The mixture A₅B in a three-dimensional trap, with Gaussian forces

Five bosons A of mass 1 and one particle B of mass 3 move in ℝ³, each with p²/2m + ½mx² (ħ = ω = 1). A pair at distance r has V = −exp(−r²/4) for AA and V = 0.5 exp(−r²/4) for AB. E is the ground-state energy.

Bounds, including those on the pairs' levels, are rounded outwards (lower ones down, upper ones up). The gap and percentages come from the printed numbers.

The total mass is 5 + 3 = 8. Post's identity makes H − 3/2 a sum of pair terms ½wp² + ½kr² + V, with k = mm′/8 and w = (m + m′)²/(8mm′). Bazley's projection certifies their levels.
pair | number | k | w | √(wk) | first order | level ≥
AA | 10 | 1/8 | 1/2 | 0.2500 | 0.3750 − 0.5443 | −0.2522
AB | 5 | 3/8 | 2/3 | 0.5000 | 0.7500 + 0.3248 | 1.0636
So E ≥ 1.5 − 10 × 0.2522 + 5 × 1.0636 = 4.2960.

The internal kinetic energy of A₅ can be reshared, since any normalized mix of pᵢ − P/N, pⱼ − P′/N′ and two species' relative momentum is conjugate to r, with P and P′ their total momenta. A share s from N bosons of total mass M gives like pairs w = 4s/M, and n unlike pairs √w = Σ√(s(N − 1)²/Mn) + √((M + M′)²/8MM′n). A gives 0.88 (was 5/8) to AA and 0.12 (was 3/8) to AB (0.18 s to optimize).
pair | w, rounded down | √(wk) | first order | level ≥
AA | 0.88 × 4/5 ≥ 0.70400 | 0.29665 | 0.4450 − 0.4972 | −0.1313
AB | [√(0.12 × 16/25) + √(8/75)]² ≥ 0.36448 | 0.3697 | 0.5546 + 0.3593 | 0.9020
Now E ≥ 1.5 − 10 × 0.1313 + 5 × 0.9020 = 4.6970.

From above take exp(−½Σar²), with a = 0.23 for AA and 0.3 for AB. A pair has ⟨r²⟩ = (3/2)R and ⟨exp(−r²/4)⟩ = (1 + R/4)^(−3/2), where R is its resistance in a network of conductances a. Modes within A have stiffness 5 × 0.23 + 1 × 0.3 = 1.45. Energies are rounded up.
pair | R | (3/4)a(1/m + 1/m′) | (3/4)kR | ⟨V⟩ | all such pairs
AA | 2/1.45 ≈ 1.37931 | 0.34500 | 0.12932 | −0.64120 | −1.66880
AB | (4/5)/1.45 + 1/1.500 ≈ 1.2184 | 0.30000 | 0.34268 | 0.33555 | 4.89115
With the centre of mass, E ≤ 4.7224.

So 4.6970 ≤ E ≤ 4.7224. The gap 0.0254 is 0.31% of the trial state's Σ|⟨V⟩| = 8.09, and resharing closed 94% of Post's. Gaussians of the unrounded widths overshoot the reshared levels by totals of 0.0222 for AA and 0.0030 for AB, leaving 0.0002 for the trial state's extra kinetic energy and rounding. Attraction wins, as E is below the free 9.

Changing only AB gives:
V for AB | A's share to AB | Post | reshared | upper
−0.5 exp(−r²/4) | 0.22 | 1.056 | 1.205 | 1.226
0.25 exp(−r²/4) | 0.15 | 3.526 | 3.851 | 3.873
exp(−r²/4) | 0.075 | 5.735 | 6.310 | 6.353